Metropolis dynamics of a binary source with two bits of memory

A doubly infinite stationary sequence of bits continues with a 1 after 00, 01, 10 and 11 with probabilities 1/3, 1/4, 1/4 and 1/2. Each site flips at the rate min(1, new probability/old probability). Bound the generator's gap Δ in equilibrium.

All bounds are rounded outwards (lower ones down, upper ones up), and the certificate's g − Σa is rounded down. The percentage width comes from the printed bounds, as does the percentage after “at least”, which is rounded down.

Minus the generator is H = Σhᵢ, where hᵢ flips site i (the dot), and is a projector times the sum g of its two rates:
context | 0 → 1 | 1 → 0 | g
00·00 | 81/128 | 1 | 209/128
00·01 10·00 | 27/64 | 1 | 91/64
00·10 01·00 | 1/4 | 1 | 5/4
00·11 11·00 | 3/4 | 1 | 7/4
01·01 10·10 | 1/6 | 1 | 7/6
01·10 | 4/9 | 1 | 13/9
01·11 11·10 | 1 | 3/4 | 7/4
10·01 | 9/32 | 1 | 41/32
10·11 11·01 | 1/2 | 1 | 3/2
11·11 | 1 | 1/4 | 5/4

Path coupling gives Δ ≥ κ if a one-site difference between two copies always heals faster, by κ, than it spreads. It spreads to a neighbour at the difference of that neighbour's two flip rates. The worst contexts, one for each net rate:
context | healing rate | spreading rates at offsets −2,−1,1,2 | net
0010·1010 | 7/6 | 0, 5/6, 0, 5/9 | −2/9
0011·1111 | 5/4 | 0, 1/4, 3/4, 1/2 | −1/4
0111·1110 | 5/4 | 1/4, 3/4, 3/4, 1/4 | −3/4
0111·1111 | 5/4 | 1/4, 3/4, 3/4, 1/2 | −1
1111·1111 | 5/4 | 1/2, 3/4, 3/4, 1/2 | −5/4
So it fails.

On 2 free sites (in parentheses) between fixed ones, the slowest blocks of H are
01(00,01,10,11)10: [[4,−2,−2,0], [−12,24,0,−12], [−12,0,24,−12], [0,−9,−9,18]]/12, characteristic polynomial x(x − 2)(6x² − 23x + 14), eigenvalues 0, (23 − √193)/12, 2, (23 + √193)/12
01(00,01,10,11)11 (and 1 more with this spectrum): [[8,−6,−2,0], [−12,24,0,−12], [−12,0,24,−12], [0,−9,−3,12]]/12, characteristic polynomial x(x − 2)(3x² − 11x + 7), eigenvalues 0, (11 − √37)/6, 2, (11 + √37)/6
10(00,01,10,11)01: [[162,−81,−81,0], [−192,224,0,−32], [−192,0,224,−32], [0,−192,−192,384]]/192, characteristic polynomial x(6x − 7)(192x² − 770x + 735), eigenvalues 0, 7/6, 1.57, 2.44
11(00,01,10,11)11: [[4,−2,−2,0], [−4,8,0,−4], [−4,0,8,−4], [0,−1,−1,2]]/4, characteristic polynomial x(x − 2)(2x² − 7x + 4), eigenvalues 0, (7 − √17)/4, 2, (7 + √17)/4

On 3 free sites, the slowest blocks of H are
01(000,001,010,011,100,101,110,111)11 (and 1 more with this spectrum): [[369,−216,−81,0,−72,0,0,0], [−288,480,0,−144,0,−48,0,0], [−288,0,704,−288,0,0,−128,0], [0,−288,−216,792,0,0,0,−288], [−288,0,0,0,576,−144,−144,0], [0,−288,0,0,−288,864,0,−288], [0,0,−288,0,−288,0,864,−288], [0,0,0,−216,0,−72,−72,360]]/288, eigenvalues 0, 0.795, 1.47, 1.90, 2.27, …
11(000,001,010,011,100,101,110,111)11: [[57,−24,−9,0,−24,0,0,0], [−32,64,0,−16,0,−16,0,0], [−32,0,96,−32,0,0,−32,0], [0,−32,−24,88,0,0,0,−32], [−32,0,0,0,64,−16,−16,0], [0,−32,0,0,−32,96,0,−32], [0,0,−24,0,−32,0,88,−32], [0,0,0,−8,0,−8,−8,24]]/32, characteristic polynomial x(4x² − 19x + 20)(512x⁵ − 6800x⁴ + 33800x³ − 77413x² + 79556x − 27507), eigenvalues 0, 0.677, (19 − √41)/8, 1.95, 2.46, …

A short certificate, checked exactly, is M = 0.5{h₁,h₂} + 0.5{h₂,h₃} + {h₁,h₃} + ΣᵢΣ_P aᵢ(P) g(P) Pᵢ ≥ 0, where h = Σg(P) P, with one projector P for each context:
context | g | a₁, a₂, a₃ | g − Σa
00·00 | 209/128 | 0.4, 0.21, 0.38 | 0.6428125
00·01 | 91/64 | 0.1, −0.1, 0.78 | 0.641875
00·10 | 5/4 | −0.15, −0.15, 0.91 | 0.64
00·11 | 7/4 | 0, 0.3, 0.81 | 0.64
01·00 | 5/4 | 0.9, −0.15, −0.14 | 0.64
01·01 | 7/6 | −0.35, 1.2, −0.33 | 0.646
01·10 | 13/9 | 0.45, −0.13, 0.48 | 0.644
01·11 | 7/4 | 0.22, −0.05, 0.94 | 0.64
10·00 | 91/64 | 0.8, −0.1, 0.08 | 0.641875
10·01 | 41/32 | 0.1, 0.44, 0.1 | 0.64125
10·10 | 7/6 | −0.33, 1.2, −0.35 | 0.646
10·11 | 3/2 | −0.2, 0.85, 0.21 | 0.64
11·00 | 7/4 | 0.85, 0.3, −0.04 | 0.64
11·01 | 3/2 | 0.2, 0.85, −0.19 | 0.64
11·10 | 7/4 | 0.95, −0.05, 0.21 | 0.64
11·11 | 5/4 | 0.2, 0.2, 0.21 | 0.64
The anticommutators have total weight 1 at each distance up to 2, as in H², and farther terms commute and have products ≥ 0. So the translates of M add up to at most H² − 0.64H, and Δ ≥ 0.64.

The transfer matrix on 00, 01, 10, 11 is [[8,4,0,0], [0,0,9,3], [9,3,0,0], [0,0,6,6]]/12. From (x − 1)(48x³ − 8x² − x − 1) = 0 its top eigenvalue is 1, with left vector (9, 4, 4, 2) and right (1, 1, 1, 1). So P(000) = 6/19, P(001) = 3/19, P(010) = 3/19, P(011) = 1/19, P(100) = 3/19, P(101) = 1/19, P(110) = 1/19, P(111) = 1/19.

Upper bounds. A test function Σₓe^(ikx)uₓ gives Δ ≤ f/S, its Dirichlet form over its variance, per site. Below, [w] is 1 where the string w occurs and 0 elsewhere. For u = [11] at k = 0, f sums probability × rate × |change|² over one direction of each move that contributes: 0(1→0)1 1/19 × 1 × 1; 1(1→0)0 1/19 × 1 × 1; 01(1→0)10 1/76 × 1 × 4; 01(1→0)11 1/76 × 3/4 × 4; 11(1→0)10 1/76 × 3/4 × 4; 11(1→0)11 1/76 × 1/4 × 4. S is the Fourier sum of the covariances at all distances. The best few distinct bounds from each length of string, with k the best multiple of π/2 or π/3 for each u:
u | mean | covariance at distance 0, 1, … | k | S | f | Δ ≤
[0] | 13/19 | 78/361, 2/361, 2/361 | 0 | 1736/6859 | 91/304 | 1.19
[00] | 9/19 | 90/361, 33/361, −5/361 | 2π/3 | 0.179 | 5/19 | 1.48
[11] | 2/19 | 34/361, 15/361, 11/722 | 0 | 1544/6859 | 1/4 | 1.12
[010] | 3/19 | 48/361, −9/361, 27/5776 | 2π/3 | 0.162 | 37/152 | 1.51
[111] | 1/19 | 18/361, 17/722, 15/1444 | 0 | 0.130 | 53/304 | 1.35
[1111] | 1/38 | 37/1444, 9/722, 17/2888, 15/5776 | 0 | 0.0705 | 65/608 | 1.52
Optimizing u on 3, 4, 5, 7, 9 sites (4, 8, 16, 64, 256 parameters, 0.6 s) gives Δ ≤ 0.975, 0.958, 0.9515, 0.9489, 0.9487 at k = 0.

Lower bounds. Let εₘ be the least nonzero level of m consecutive terms with the worst fixed boundary. Terms more than 2 apart commute, so their products are ≥ 0, and ‖h‖ ≤ 7/4. Squaring the block and adding its translates, as Knabe did, then gives Δ ≥ (mεₘ − 2² × 7/4)/(m − 2), which no length below makes positive. More flexibly, a semidefinite program makes Σᵢⱼhᵢhⱼ/(m − |i − j|) − γΣhᵢ/m + Y⊗1 − 1⊗Y ≥ 0 on the block, where Y acts on the excited states of m − 1 terms, within each class of strings that they connect. Over all translates Y cancels and only distant products are missing, so H² ≥ γH and Δ ≥ γ.
m | largest matrix | εₘ ≥ | that boundary | unknowns in Y | γ | seconds
3 | 8 | 0.6767 | 11…11 | 96 | 0.663 | 0.1
4 | 16 | 0.6984 | 11…11 | 448 | 0.844 | 0.2
5 | 32 | 0.7330 | 11…11 | 1920 | 0.920 | 2
6 | 64 | 0.7691 | 11…11 | 7936 | 0.9420 | 75
7 | 128 | 0.7999 | 11…11 | – | not run | 0.1
8 | 256 | 0.8232 | 11…11 | – | not run | 0.5

What mattered at m = 5. Each version of that inequality is limited by a worst block state (uncertified), whose products at distance 0, 1, … add up to about the best γ, in units of its energy. With Y = 0 it has 13.0, 24.4, 25.2, 24.4, 13.0% of its energy on successive terms, whereas Y forces equal shares.
version | % of its energy in the leading contexts | products by distance | γ
Y = 0 | 11·11: 35, 10·11: 12, 11·01: 12, 01·11: 9, the rest: 32 | 1.471, −0.715, −0.267, 0.027, 0.005 | 0.521
no products beyond distance 2 | 11·11: 41, 10·11: 11, 11·01: 11, 01·11: 8, the rest: 29 | 1.440, −0.552, −0.202 | 0.685
full | 11·11: 14, 01·11: 10, 11·10: 10, 10·11: 8, the rest: 58 | 1.484, −0.356, −0.274, 0.045, 0.022 | 0.920

So 0.9420 ≤ Δ ≤ 0.9487, a width of 0.71% of the upper bound. The level ε₈ ≤ 0.8233, with 8, 14, 14, 14, 14, 14, 14, 8% of its energy on successive terms, lies at least 12% below Δ: the ends put it inside the bulk gap.